Conditions for an energy difference from 2-RDM bounds: 6 electrons in 5 orbitals of vinyl fluoride with its H4–C1–C2–F dihedral at 160°

Vinyl fluoride (C₂H₃F, SMILES C=CF, with its heavy atoms numbered from the left), turned about its C1–C2 bond so that the dihedral H4–C1–C2–F is 160° (from 180°). Bond lengths in Å: C1–C2 1.32; C2–F 1.34. We keep 6 electrons in 5 localized RHF/6-31G orbitals, and freeze the other 18. Filled in the mean field: 1 = σ(C2–F), 2 = p(F), 3 = π(C1–C2). Empty: 4 = π*(C1–C2), 5 = σ*(C2–F).

H = Σ h_pq E_pq + ½ Σ (pq|rs)(E_pq E_rs − δ_qr E_ps), where E_pq = a_p†a_q + b_p†b_q, and a and b annihilate up and down electrons. Our bounds are for this finite model, defined by these rounded integrals, with h_pq = h_qp, (pq|rs) = (qp|rs) = (rs|pq) and all others zero. Repulsion integrals under 3 were replaced by their mean field. All energies are in millihartree.
h11 = −4162, h22 = −3492, h33 = −2112, h44 = −1934, h55 = −2644, h12 = −15, h13 = −43, h14 = −10, h15 = 403, h23 = −115, h24 = −181, h25 = −10, h34 = 328, h45 = 4
(11|11) = 906, (11|22) = 739, (11|33) = 350, (11|44) = 393, (11|55) = 719, (22|22) = 883, (22|33) = 276, (22|44) = 313, (22|55) = 581, (33|33) = 459, (33|44) = 467, (33|55) = 394, (44|44) = 499, (44|55) = 437, (55|55) = 670
(12|12) = 68, (13|13) = 8, (14|14) = 11, (15|15) = 186, (23|23) = 4, (24|24) = 24, (25|25) = 25, (34|34) = 140, (35|35) = 16, (45|45) = 24
(11|13) = 6, (11|14) = 4, (11|15) = −145, (11|23) = 19, (11|24) = 56, (11|25) = 3, (11|34) = −104, (11|45) = −13, (22|13) = 4, (22|14) = 6, (22|15) = −202, (22|23) = 5, (22|24) = 102, (22|25) = 4, (22|34) = −64, (22|45) = −12, (33|12) = 5, (33|14) = −3, (33|15) = 62, (33|24) = −27, (44|12) = 5, (44|14) = −4, (44|15) = 63, (44|24) = −25, (44|34) = −12, (55|14) = 3, (55|15) = −30, (55|23) = 17, (55|24) = 27, (55|34) = −115, (55|35) = −3, (55|45) = −5
(12|13) = 9, (12|25) = −31, (12|35) = 10, (12|45) = −18, (13|14) = −8, (13|35) = 11, (13|45) = −13, (14|15) = −6, (14|25) = −8, (14|35) = −11, (14|45) = 13, (15|23) = 8, (15|24) = −48, (15|34) = −29, (15|45) = 6, (23|34) = −20, (24|34) = −7, (35|45) = −18

Let Δ be the energy of the lowest doublet with 7 electrons less that of the lowest singlet with 6, which is the energy of attaching an electron within these orbitals. The difference of two lower bounds only estimates Δ. A rigorous window takes each lower bound against the other state's upper bound, so its width is the sum of the two gaps. Which conditions narrow it? The variational 2-RDM (two-electron reduced density matrix) lower bound, or bootstrap, is a semidefinite program. Its unknowns are the one- and two-body moments (expectation values), and it minimizes ⟨H⟩ under conditions that the true state meets. The moments that it finds, the minimizer, need not be those of any state. They can be taken real, and averaged over spin rotations. For an open shell, averaging over rotations makes the program smaller but the bound weaker. We start with the sum rules ⟨N⟩ = 6, ⟨E_pq N⟩ = 6⟨E_pq⟩ and ⟨S²⟩ = 0 for the singlet, or ⟨N⟩ = 7, ⟨E_pq N⟩ = 7⟨E_pq⟩ and ⟨S²⟩ = ¾ for the doublet, and with ⟨O†O⟩ ≥ 0 for every O that removes two electrons (the P condition), adds two (Q) or moves one (G). At each step we try further conditions, going on to larger ones, up to a limit, if none gains much. We shortlist them by their results, and from that list keep for both states the cheapest that narrows the window at least two thirds as much as the best. Where a cost differs between the states we give the larger.

For orbital 1, say, α1 = a1†a1, β1 = b1†b1, α1′ = 1 − α1, n1 = E11, m1 = 2 − n1, S1 is its spin, and z1, s1 and d1 project on zero, single and double occupation. Numbers are computed in floating point unless they are called proved. Proved bounds are rounded outwards. Unproved energies and gains can be off by 1 in their last digit, as we round them so that they add up. Working uses the printed numbers, an expectation value given without working uses the unrounded moments, and a 0 may be a small number rounded.

The upper bounds come from trial states. Their main configurations are given as the number of electrons in each orbital, with their weights rounded down.
With 6 electrons, the lowest singlet eigenvector is at −12033.147, with 22200 94.9%, 22020 3.9%, 02202 0.54%, 11211 0.17%, 21120 0.15%, 12111 0.07%.
With 7 electrons, the lowest doublet eigenvector is at −11773.518, with 22210 96.5%, 22201 2.4%, 02212 0.46%, 12211 0.20%, 22111 0.09%, 22120 0.07%.
They put Δ at 259.629.

Step 1. P, Q and G leave gaps of 1.072 and 0.947. So the difference of the two lower bounds has an error of +0.125, and the window on Δ has width 2.019.

We look at the singlet. We show a few of the moments, rounded, in units of 10⁻⁴. We mostly pick ones that differ a lot from the trial state's, or that a test below depends on.
moment | meaning | trial state | minimizer
m1m3 | holes in σ(C2–F) times holes in π(C1–C2) | 19 | 50
m1n5 | holes in σ(C2–F) times electrons in σ*(C2–F) | 256 | 278
m3n5 | holes in π(C1–C2) times electrons in σ*(C2–F) | 26 | 68
n4n5 | electrons in π*(C1–C2) times electrons in σ*(C2–F) | 40 | 85
E51² | a pair from σ(C2–F) to σ*(C2–F) | −1498 | −1533
E31E54 | electrons from σ(C2–F) to π(C1–C2) and from π*(C1–C2) to σ*(C2–F) | 130 | 209
E41E53 | electrons from σ(C2–F) to π*(C1–C2) and from π(C1–C2) to σ*(C2–F) | 148 | 403
Against the trial state, the minimizer changes the terms of H that move no electrons by +1.22. Among the others, it saves most on moving two electrons from σ(C2–F) and π(C1–C2) to π*(C1–C2) and σ*(C2–F) (−0.69), then a pair from σ(C2–F) to σ*(C2–F) (−0.66), then a pair from π(C1–C2) to π*(C1–C2) (−0.32).

To find the numbered tests, we scan thousands of simple inequalities at the minimizer, and pick a few that it breaks, favouring short ones with a large estimated gain. For contrast, we sometimes add one that it meets.

(1) An odd number of electrons in σ(C2–F), π*(C1–C2) and σ*(C2–F) leaves a net spin. With Y = m1 + n4 − n5 − 1 and T = S1 + S4 + S5, Y + 2Tz is odd, so its square is at least 1, and averaging over rotations gives 3Y² + 4T² ≥ 3.
⟨Y²⟩ = ⟨1 − m1 − n4 + 3 n5 + 2 z1 + 2 d4 + 2 d5 + 2 m1n4 − 2 m1n5 − 2 n4n5⟩ = 10000 − 148 − 881 + 3(159) + 2(60) + 2(426) + 2(69) + 2(61) − 2(278) − 2(85) = 9954
⟨T²⟩ = ⟨¾ s1 + ¾ s4 + ¾ s5 + 2 S1·S4 + 2 S1·S5 + 2 S4·S5⟩ = ¾(28) + ¾(30) + ¾(22) + 2(2) + 2(−13) + 2(−8) = 22
⟨3Y² + 4T² − 3⟩ = 3(9954) + 4(22) − 30000 = −50, which is impossible. The trial state gives 67.

Erdahl's T2 condition is ⟨O†O + OO†⟩ ≥ 0 for any sum O of products of a creator followed by two annihilators. The three-body terms cancel.
(2) This tests the amplitude for moving two electrons from σ(C2–F) and π*(C1–C2) to π(C1–C2) and σ*(C2–F) with the T2 operators u = a4†a1a5, v = b3†a1b1 and w = b5†a1b4, writing (u,v) for ⟨u†v + vu†⟩.
(u,u) = ⟨α1α4′α5 + α1′α4α5′⟩ = ⟨½ n5 + ¼ m1n4 − ¼ m1n5 − ¼ n4n5 − ⅓ S1·S4 + ⅓ S1·S5 − ⅓ S4·S5⟩ = ½(159) + ¼(61) − ¼(278) − ¼(85) − ⅓(2) + ⅓(−13) − ⅓(−8) ≈ 1.7
(v,v) = ⟨α1β1β3′ + α1′β1′β3⟩ = ⟨½ m3 + z1 − ½ m1m3⟩ = ½(844) + 60 − ½(50) = 457
(w,w) = ⟨α1β4β5′ + α1′β4′β5⟩ = ⟨½ n4 − ¼ m1n4 + ¼ m1n5 − ¼ n4n5 − ⅓ S1·S4 + ⅓ S1·S5 − ⅓ S4·S5⟩ = ½(881) − ¼(61) + ¼(278) − ¼(85) − ⅓(2) + ⅓(−13) − ⅓(−8) ≈ 471
(u,v) = ⟨a5†b3†b1a4⟩ = ⟨⅓ E31E54 + ⅙ E51E34⟩ = ⅓(209) + ⅙(−89) ≈ 55
(u,w) = ⟨a5†b5†b4a4⟩ = ⟨½ E54²⟩ = ½(79) = 39.5
(v,w) = ⟨b1†b5†b4b3⟩ = ⟨⅙ E13E54 − ⅙ E53E14⟩ = ⅙(4) − ⅙(1) = 0.5
For O = 16u − 2v − w, (O,O) = 256(1.7) + 4(457) + 471 − 64(55) − 32(39.5) + 4(0.5) ≈ −2048, which is impossible. The trial state gives 1476. Mixing in 2048/3524 ≈ 58% of the trial state would repair it, so alone it can close at most that much of the gap.

We look at the doublet.
moment | meaning | trial state | minimizer
z1 | σ(C2–F) empty | 48 | 50
S1·S4 | spin correlation of σ(C2–F) and π*(C1–C2) | 5 | 16
S4·S5 | spin correlation of π*(C1–C2) and σ*(C2–F) | −12 | −19
E51 | an electron from σ(C2–F) to σ*(C2–F) | −529 | −522
E51² | a pair from σ(C2–F) to σ*(C2–F) | −1350 | −1382
Against the trial state, the minimizer changes the terms of H that move no electrons by +1.02. Among the others, it saves most on moving a pair from σ(C2–F) to σ*(C2–F) (−0.59), then an electron from σ(C2–F) to σ*(C2–F) (−0.40), then a pair from π(C1–C2) to π*(C1–C2) (−0.33).

(3) The spin of π*(C1–C2) can couple to σ(C2–F) only while that holds one electron, and S1·S4 is −¾ in a singlet and ¼ in a triplet. So S1·S4 ≤ ¼ s1.
⟨¼ s1 − S1·S4⟩ = ¼(30) − 16 = −8.5, which is impossible. The trial state gives 2.4. So alone it can close at most 8.5/10.9 ≈ 78% of the gap.

T1 is like T2, but for products of three annihilators. Braces limit O to some orbitals. Three sets in braces give the orbitals for each of O's three factors. Doublet or quartet limits O to that spin. We can ask that a few orbitals have a positive reduced density matrix, with only the electron numbers and spins that the other orbitals can complete. Its higher moments are new unknowns, shared with any other condition on those orbitals.
A condition's cost is its number of Lagrange multipliers: one for an equation or inequality, and r(r + 1)/2 for each spin block with r rows, which makes 1000 for P, Q and G. Its gain is the rise in the bound when we add it and solve again.
To search for good orbitals for a type of condition, we estimate the gains of many choices for one state, solve with up to three of the most promising, and list the best for that state. Other candidates may just take the orbitals of a numbered test. In all we solve with 11 conditions, and list 8.
condition | cost | singlet's gain | doublet's gain | error | width
(2) alone | 1 | 0.126 | 0.000 | −0.001 | 1.893
(3) alone | 1 | 0.000 | 0.038 | +0.163 | 1.981
(3) for every choice of orbitals | 20 | 0.000 | 0.038 | +0.163 | 1.981
quartet T2 on {4,5}†{1,5}{4,5} | 21 | 0.072 | 0.000 | +0.053 | 1.947
(1) for every choice of orbitals | 30 | 0.008 | 0.000 | +0.117 | 2.011
T1 on {2,3,4} | 37 | 0.060 | 0.000 | +0.065 | 1.959
quartet T1 | 55 | 0.000 | 0.000 | +0.125 | 2.019
density matrix of {1,4,5} | 91 | 0.181 | 0.474 | +0.418 | 1.364
We keep the density matrix of {1,4,5}, and the gaps become 0.891 and 0.473. The window is narrower, but the two errors cancel less well than before.

Step 2. The singlet has the larger gap.
moment | meaning | trial state | minimizer
d5 | σ*(C2–F) doubly occupied | 60 | 68
m3n5 | holes in π(C1–C2) times electrons in σ*(C2–F) | 26 | 58
n4n5 | electrons in π*(C1–C2) times electrons in σ*(C2–F) | 40 | 73
E31E54 | electrons from σ(C2–F) to π(C1–C2) and from π*(C1–C2) to σ*(C2–F) | 130 | 206
E41E53 | electrons from σ(C2–F) to π*(C1–C2) and from π(C1–C2) to σ*(C2–F) | 148 | 401

The negative eigenvalues of the whole T1 matrix, over spin orbitals, add up to −129 in those units, with most weight on products of the orbitals 345 (19%), 145 (13%), 134 (13%) and 135 (11%). Those of T2 add up to −776, led by 1†34 (6%), 5†15 (5%), 5†34 (5%) and 4†15 (5%).

(4) This tests the amplitude for moving two electrons from σ(C2–F) and π*(C1–C2) to π(C1–C2) and σ*(C2–F) with the T2 operators u = E41a5, v = E45a1 and w = E31a1.
(u,u) = ⟨n5 + ½ m1n4 − ½ m1n5 − ½ n4n5 − 2 S1·S4⟩ = 159 + ½(61) − ½(272) − ½(73) − 2(3) = 11
(v,v) = ⟨n5 + ½ m1n4 − ½ m1n5 − ½ n4n5 − 2 S4·S5⟩ = 159 + ½(61) − ½(272) − ½(73) − 2(−6) = 29
(w,w) = ⟨½ m3 + z1 − ½ m1m3⟩ = ½(847) + 61 − ½(46) = 461.5
(u,v) = ⟨−½ n5 − ¼ m1n4 + ¼ m1n5 + ¼ n4n5 + S1·S4 − S1·S5 + S4·S5⟩ = −½(159) − ¼(61) + ¼(272) + ¼(73) + 3 − (−14) + (−6) = 2.5
(u,w) = ⟨−½ E31E54 − ½ E51E34⟩ = −½(206) − ½(−86) = −60
(v,w) = ⟨½ E31E54⟩ = ½(206) = 103
For O = 3u − 3v + w, (O,O) = 9(11) + 9(29) + 461.5 − 18(2.5) + 6(−60) − 6(103) = −201.5, which is impossible. The trial state gives 391. So alone it can close at most 201.5/592.5 ≈ 34% of the gap.

(5) This tests the amplitude for moving two electrons from σ(C2–F) and π*(C1–C2) to π(C1–C2) and σ*(C2–F) with the T2 operators u = b5†a1a5, v = b4†a3a5 and w = b5†a1a4.
(u,u) = ⟨α1α5β5′ + α1′α5′β5⟩ = ⟨½ n5 − d5 + ⅔ S1·S5⟩ = ½(159) − 68 + ⅔(−14) ≈ 2.2
(v,v) = ⟨α3β4′α5 + α3′β4α5′⟩ = ⟨½ n5 + ¼ m3n4 − ¼ m3n5 − ¼ n4n5 + ⅓ S3·S4 + ⅓ S3·S5 + ⅓ S4·S5⟩ = ½(159) + ¼(1685) − ¼(58) − ¼(73) + ⅓(−1) + ⅓(1) + ⅓(−6) = 466
(w,w) = ⟨α1α4β5′ + α1′α4′β5⟩ = ⟨½ n4 − ¼ m1n4 + ¼ m1n5 − ¼ n4n5 + ⅓ S1·S4 + ⅓ S1·S5 + ⅓ S4·S5⟩ = ½(885) − ¼(61) + ¼(272) − ¼(73) + ⅓(3) + ⅓(−14) + ⅓(−6) ≈ 471
(u,v) = ⟨−a3†b5†b4a1⟩ = ⟨−⅓ E31E54 − ⅙ E51E34⟩ = −⅓(206) − ⅙(−86) ≈ −54
(u,w) = ⟨a5†a4 − a5†a4α1′ − a5†a4β5⟩ = ⟨½ E54 − ½ E54n5 − ⅙ E54m1 − ⅙ E51E14⟩ = ½(50) − ½(3) − ⅙(0) − ⅙(0) = 23.5
(v,w) = 0
For O = 20u + 2v − w, (O,O) = 400(2.2) + 4(466) + 471 + 80(−54) − 40(23.5) − 4(0) = −2045, which is impossible. The trial state gives 664. So alone it can close at most 2045/2709 ≈ 75% of the gap.

We solve with 11 conditions, and list 7.
condition | cost | singlet's gain | doublet's gain | error | width
(4) alone | 1 | 0.030 | 0.000 | +0.388 | 1.334
(5) alone | 1 | 0.198 | 0.000 | +0.220 | 1.166
(4) with any coefficients | 6 | 0.031 | 0.000 | +0.387 | 1.333
quartet T2 on {4,5}†{1,5}{3,5} | 21 | 0.220 | 0.000 | +0.198 | 1.144
T1 on {2,3,4} | 37 | 0.021 | 0.000 | +0.397 | 1.343
quartet T1 | 55 | 0.000 | 0.000 | +0.418 | 1.364
T1 on {3,4}{1,4,5}{1,4,5} | 130 | 0.226 | 0.007 | +0.199 | 1.131
We keep (5) alone, and the gaps become 0.693 and 0.473.

Step 3. The singlet has the larger gap. The unit is now 10⁻⁵.
moment | meaning | trial state | minimizer
d5 | σ*(C2–F) doubly occupied | 597 | 636
m3n5 | holes in π(C1–C2) times electrons in σ*(C2–F) | 255 | 424
n4n5 | electrons in π*(C1–C2) times electrons in σ*(C2–F) | 397 | 603
E43² | a pair from π(C1–C2) to π*(C1–C2) | −39199 | −39477
E41E53 | electrons from σ(C2–F) to π*(C1–C2) and from π(C1–C2) to σ*(C2–F) | 1477 | 2637

(6) This tests the amplitude for moving two electrons from σ(C2–F) and π*(C1–C2) to π(C1–C2) and σ*(C2–F) with the T2 operators u = b5†a1a5, v = b4†a1a5 and w = b4†a3a5.
(u,u) = ⟨α1α5β5′ + α1′α5′β5⟩ = ⟨½ n5 − d5 + ⅔ S1·S5⟩ = 47
(v,v) = ⟨α1β4′α5 + α1′β4α5′⟩ = ⟨½ n5 + ¼ m1n4 − ¼ m1n5 − ¼ n4n5 + ⅓ S1·S4 + ⅓ S1·S5 + ⅓ S4·S5⟩ = 21
(w,w) = ⟨α3β4′α5 + α3′β4α5′⟩ = ⟨½ n5 + ¼ m3n4 − ¼ m3n5 − ¼ n4n5 + ⅓ S3·S4 + ⅓ S3·S5 + ⅓ S4·S5⟩ = 4697
(u,v) = ⟨b5†b4α1′ − b5†b4α5⟩ = ⟨−½ E54n5 + ⅓ E54m1 − ⅙ E51E14⟩ = −14
(u,w) = ⟨−a3†b5†b4a1⟩ = ⟨−⅓ E31E54 − ⅙ E51E34⟩ = −413
(v,w) = ⟨−a3†a1β4 + a3†a1α5⟩ = ⟨−⅓ E31n4 + ⅙ E31n5 − ⅙ E41E34 − ⅙ E51E35⟩ = −144
For O = 10u + 8v + w, (O,O) = 100(47) + 64(21) + 4697 + 160(−14) + 20(−413) + 16(−144) = −2063, which is impossible. The trial state gives 2129.

(7) X = n4 − m3, the electrons in π(C1–C2) and π*(C1–C2) less 2, takes integer values, so X² ≥ X.
⟨X⟩ = ⟨n4 − m3⟩ = 8852 − 8479 = 373
⟨X²⟩ = ⟨m3 + n4 + 2 z3 + 2 d4 − 2 m3n4⟩ = 8479 + 8852 + 2(4121) + 2(4279) − 2(16839) = 453
⟨½X(X − 1)⟩ = ½(453) − ½(373) = 40, so it holds. The trial state gives 68.

We solve with 18 conditions, and list 10.
condition | cost | singlet's gain | doublet's gain | error | width
quartet T2 on {1,2,3,4,5}†{1}{5} | 15 | 0.007 | 0.000 | +0.213 | 1.159
T1 on {1,3}{4,5}{4,5} | 39 | 0.017 | 0.000 | +0.203 | 1.149
T2 on {4,5}†{5}{1,3} | 46 | 0.023 | 0.000 | +0.197 | 1.143
quartet T1 | 55 | 0.000 | 0.000 | +0.220 | 1.166
quartet T2 on {3,5}†{1,4,5}{3,4,5} | 78 | 0.007 | 0.021 | +0.234 | 1.138
density matrix of {1,3,5} | 91 | 0.058 | 0.059 | +0.221 | 1.049
(6) for every choice of orbitals | 120 | 0.016 | 0.000 | +0.204 | 1.150
T1 on {1,2,3,5} | 220 | 0.080 | 0.010 | +0.150 | 1.076
quartet T2 on {1,2,3,4}†{1,4,5}{3,4,5} | 300 | 0.224 | 0.057 | +0.053 | 0.885
T1 on {4,5}{1,4,5}{1,2,3,5} | 328 | 0.177 | 0.062 | +0.105 | 0.927
We keep quartet T2 on {1,2,3,4}†{1,4,5}{3,4,5}, and the gaps become 0.469 and 0.416.

Step 4. The singlet has the larger gap.
moment | meaning | trial state | minimizer
m2 | holes in p(F) | 435 | 484
n5 | electrons in σ*(C2–F) | 1483 | 1544
m1n5 | holes in σ(C2–F) times electrons in σ*(C2–F) | 2559 | 2631
n4n5 | electrons in π*(C1–C2) times electrons in σ*(C2–F) | 397 | 448
E41E53 | electrons from σ(C2–F) to π*(C1–C2) and from π(C1–C2) to σ*(C2–F) | 1477 | 2210

(8) This tests the amplitude for moving a pair from π*(C1–C2) to σ*(C2–F) with the T2 operators u = b4†a1a5, v = b3†a1a5 and w = b5†a1a4.
(u,u) = ⟨α1β4′α5 + α1′β4α5′⟩ = ⟨½ n5 + ¼ m1n4 − ¼ m1n5 − ¼ n4n5 + ⅓ S1·S4 + ⅓ S1·S5 + ⅓ S4·S5⟩ = 18
(v,v) = ⟨α1β3′α5 + α1′β3α5′⟩ = ⟨½ m1 − ¼ m1m3 − ¼ m1n5 + ¼ m3n5 + ⅓ S1·S3 + ⅓ S1·S5 + ⅓ S3·S5⟩ = 23
(w,w) = ⟨α1α4β5′ + α1′α4′β5⟩ = ⟨½ n4 − ¼ m1n4 + ¼ m1n5 − ¼ n4n5 + ⅓ S1·S4 + ⅓ S1·S5 + ⅓ S4·S5⟩ = 4787
(u,v) = ⟨b4†b3α1′ − b4†b3α5⟩ = ⟨⅓ E43m1 − ⅓ E43n5 − ⅙ E41E13 − ⅙ E53E45⟩ = −10
(u,w) = ⟨−a5†b5†b4a4⟩ = ⟨−½ E54²⟩ = −275
(v,w) = ⟨−a5†b5†b3a4⟩ = ⟨−½ E53E54⟩ = −44
For O = 16u + 8v + w, (O,O) = 256(18) + 64(23) + 4787 + 256(−10) + 32(−275) + 16(−44) = −1197, which is impossible. The trial state gives 5470.

We solve with 13 conditions, and list 9.
condition | cost | singlet's gain | doublet's gain | error | width
(8) with any coefficients | 6 | 0.004 | 0.000 | +0.049 | 0.881
quartet T1 | 55 | 0.000 | 0.000 | +0.053 | 0.885
quartet T2 on {1,3,4,5}†{1,5}{4,5} | 78 | 0.039 | 0.000 | +0.014 | 0.846
T2 on {3,4,5}†{1}{4,5} | 99 | 0.005 | 0.000 | +0.048 | 0.880
quartet T2 on {2,3}†{1,3,4,5}{2,3,4,5} | 210 | 0.011 | 0.000 | +0.042 | 0.874
T1 on {2,3,4,5} | 220 | 0.057 | 0.000 | −0.004 | 0.828
density matrices of {1,2,3}, {1,2,4} and {2,3,4} | 273 | 0.064 | 0.081 | +0.070 | 0.740
doublet T1 on {1,2}{4,5}{1,2,3,4,5} | 300 | 0.054 | 0.020 | +0.019 | 0.811
quartet T2 on {1,3,4,5}†{1,3,4,5}{2,3,4,5} | 820 | 0.270 | 0.145 | −0.072 | 0.470
We keep quartet T2 on {1,3,4,5}†{1,3,4,5}{2,3,4,5}, and the gaps become 0.199 and 0.271. The window is narrower, but the two errors cancel less well than before.

Step 5. The doublet has the larger gap. The unit is now 10⁻⁴.
moment | meaning | trial state | minimizer
m3 | holes in π(C1–C2) | 32 | 35
n5 | electrons in σ*(C2–F) | 391 | 396
m3n5 | holes in π(C1–C2) times electrons in σ*(C2–F) | 32 | 39
E52² | a pair from p(F) to σ*(C2–F) | −195 | −234
E41E53 | electrons from σ(C2–F) to π*(C1–C2) and from π(C1–C2) to σ*(C2–F) | 2 | 52

We solve with 9 conditions, and list 6.
condition | cost | singlet's gain | doublet's gain | error | width
quartet T1 | 55 | 0.000 | 0.000 | −0.072 | 0.470
T1 on {1,2,3,4} | 220 | 0.001 | 0.000 | −0.073 | 0.469
T1 on {1,3,4,5} | 220 | 0.000 | 0.042 | −0.030 | 0.428
density matrix of {1,3,4,5} | 475 | 0.120 | 0.211 | +0.019 | 0.139
all of T1 | 875 | 0.076 | 0.078 | −0.070 | 0.316
T2 on {1,3,4,5}†{2,4,5}{3,4,5} | 1896 | 0.000 | 0.057 | −0.015 | 0.413
We keep the density matrix of {1,3,4,5}, and the gaps become 0.079 and 0.060.

T2′ extends T2 by letting each of its two squares add its own single annihilators, on any of the same orbitals, to O.
For comparison, P, Q and G would leave 0.172 and 0.542 with all of T1 at a cost of 875, or 0.003 and 0.001 with all of T2′ at a cost of 10455.

For the member of the multiplet with Sz = S, which S₊ annihilates, instead of the average over rotations, P, Q and G alone would cost 2795 and leave an energy gap of 0.032 for the doublet.

For the conditions that we kept, the Lagrange multipliers write H as a constant plus terms with nonnegative expectation values (a sum-of-squares certificate, too long to print). Rounding them and the trial states, checking in exact arithmetic and rounding the result outwards proves −12033.226 ≤ E(singlet) ≤ −12033.146 and −11773.578 ≤ E(doublet) ≤ −11773.517.
So 259.568 ≤ Δ ≤ 259.709.